A particle in a wavy disc with the harmonics 1, 3 and 6

A hard wall follows (0.8ρ cos t, ρ sin t), with ρ = 1 + 0.3 cos t + 0.05 cos 3t − 0.05 cos 6t. Bound the lowest eigenvalue λ of the continuum −∇² inside.

Bounds, including those on the sums u and v, are rounded outwards (lower ones down, upper ones up). Percentages come from the printed bounds.

The area is 0.838π, so Faber–Krahn gives λ ≥ 6.901. In polar coordinates, these two sums solve −∇²ψ = k²ψ exactly, for k = 2.62 and 2.75:

u = J₀(2.62r) + 0.79 J₁(2.62r) cos θ − 0.33 J₂(2.62r) cos 2θ + 0.38 J₃(2.62r) cos 3θ − 1.1 J₄(2.62r) cos 4θ + 3.6 J₅(2.62r) cos 5θ − 24 J₆(2.62r) cos 6θ + 51 J₇(2.62r) cos 7θ
v = J₀(2.75r) + 0.96 J₁(2.75r) cos θ − 0.39 J₂(2.75r) cos 2θ + 0.5 J₃(2.75r) cos 3θ − 1.4 J₄(2.75r) cos 4θ + 4.1 J₅(2.75r) cos 5θ − 20 J₆(2.75r) cos 6θ + 36 J₇(2.75r) cos 7θ

Along the part of the wall that symmetry doesn't repeat, with each term rounded to four decimals and left out if that gives zero:

t | r, θ | u on the wall | v on the wall
0° | 1.040, 0.0° | −0.1533 + 0.3428 − 0.1557 + 0.0983 − 0.1076 + 0.1026 − 0.1628 + 0.0697 = 0.0340 | −0.2090 + 0.3738 − 0.1877 + 0.1419 − 0.1596 + 0.1440 − 0.1764 + 0.0674 = −0.0056
15° | 1.080, 18.5° | −0.1969 + 0.2996 − 0.1263 + 0.0598 − 0.0333 − 0.0055 + 0.0719 − 0.0568 = 0.0125 | −0.2496 + 0.3189 − 0.1512 + 0.0859 − 0.0492 − 0.0076 + 0.0777 − 0.0548 = −0.0299
30° | 1.119, 35.8° | −0.2362 + 0.2332 − 0.0504 − 0.0338 + 0.1086 − 0.1406 + 0.1984 − 0.0370 = 0.0422 | −0.2852 + 0.2410 − 0.0598 − 0.0484 + 0.1599 − 0.1963 + 0.2140 − 0.0356 = −0.0104
45° | 1.066, 51.3° | −0.1817 + 0.2035 + 0.0346 − 0.0926 + 0.1051 − 0.0262 − 0.1145 + 0.0816 = 0.0098 | −0.2356 + 0.2186 + 0.0415 − 0.1333 + 0.1555 − 0.0368 − 0.1239 + 0.0789 = −0.0351
60° | 1.002, 65.2° | −0.1082 + 0.1537 + 0.0988 − 0.0878 + 0.0152 + 0.0722 − 0.1133 − 0.0061 = 0.0245 | −0.1661 + 0.1709 + 0.1199 − 0.1272 + 0.0226 + 0.1016 − 0.1230 − 0.0059 = −0.0072
75° | 1.030, 77.9° | −0.1414 + 0.0732 + 0.1413 − 0.0570 − 0.0692 + 0.0855 + 0.0461 − 0.0650 = 0.0135 | −0.1978 + 0.0803 + 0.1707 − 0.0824 − 0.1027 + 0.1201 + 0.0500 − 0.0629 = −0.0247
90° | 1.050, 90.0° | −0.1646 + 0.1564 − 0.1109 + 0.1715 = 0.0524 | −0.2196 + 0.1882 − 0.1644 + 0.1857 = −0.0101
105° | 0.946, 102.1° | −0.0378 − 0.0832 + 0.1334 + 0.0478 − 0.0524 − 0.0588 + 0.0289 + 0.0373 = 0.0152 | −0.0976 − 0.0946 + 0.1633 + 0.0697 − 0.0783 − 0.0831 + 0.0315 + 0.0362 = −0.0529
120° | 0.811, 114.8° | 0.1528 − 0.1874 + 0.0812 + 0.0547 + 0.0074 − 0.0278 − 0.0348 + 0.0015 = 0.0476 | 0.0938 − 0.2220 + 0.1014 + 0.0807 + 0.0111 − 0.0396 − 0.0381 + 0.0015 = −0.0112
135° | 0.745, 128.7° | 0.2510 − 0.2859 + 0.0248 + 0.0415 + 0.0310 + 0.0052 − 0.0155 − 0.0076 = 0.0445 | 0.1951 − 0.3436 + 0.0312 + 0.0616 + 0.0470 + 0.0074 − 0.0171 − 0.0074 = −0.0258
150° | 0.675, 144.2° | 0.3581 − 0.3721 − 0.0310 + 0.0108 + 0.0192 + 0.0142 + 0.0117 + 0.0013 = 0.0122 | 0.3070 − 0.4529 − 0.0393 + 0.0160 + 0.0291 + 0.0204 + 0.0129 + 0.0013 = −0.1055
165° | 0.550, 161.5° | 0.5445 − 0.4112 − 0.0573 − 0.0117 − 0.0031 + 0.0002 + 0.0016 + 0.0006 = 0.0636 | 0.5049 − 0.5094 − 0.0732 − 0.0176 − 0.0047 + 0.0003 + 0.0017 + 0.0006 = −0.0974
180° | 0.480, 180.0° | 0.6420 − 0.4048 − 0.0571 − 0.0142 − 0.0066 − 0.0028 − 0.0019 − 0.0004 = 0.1542 | 0.6096 − 0.5053 − 0.0733 − 0.0215 − 0.0101 − 0.0040 − 0.0022 − 0.0004 = −0.0072

A fine grid with a bound on the second derivative proves u ≥ 0.0077 and v ≤ −0.0054 on the whole wall. As v(0) = 1, a nodal domain of v lies inside, so λ ≤ 2.75² = 7.5625. If u were negative somewhere inside, that nodal domain would have the level 2.62², and so by Faber–Krahn an area of at least 0.8424π. The area 0.838π is too small. So u is positive, and by Barta λ ≥ 2.62² = 6.8644, which falls short of the first bound. Linear programs for the coefficients, which must leave a margin for the gaps in the grid, give:

highest order | lower | upper | gap/upper | time
0 | 4.61 | none found | – | 0.2 s
1 | 5.24 | 8.96 | 42% | 0.5 s
2 | 6.43 | 8.28 | 22% | 0.5 s
4 | 6.51 | 7.83 | 17% | 0.3 s
7 | 6.97 | 7.49 | 6.9% | 0.5 s
11 | 7.13 | 7.34 | 2.9% | 0.7 s
17 | 7.15 | 7.33 | 2.5% | 1.1 s

The best lower bound, 7.15, beats Faber–Krahn by 3.6%.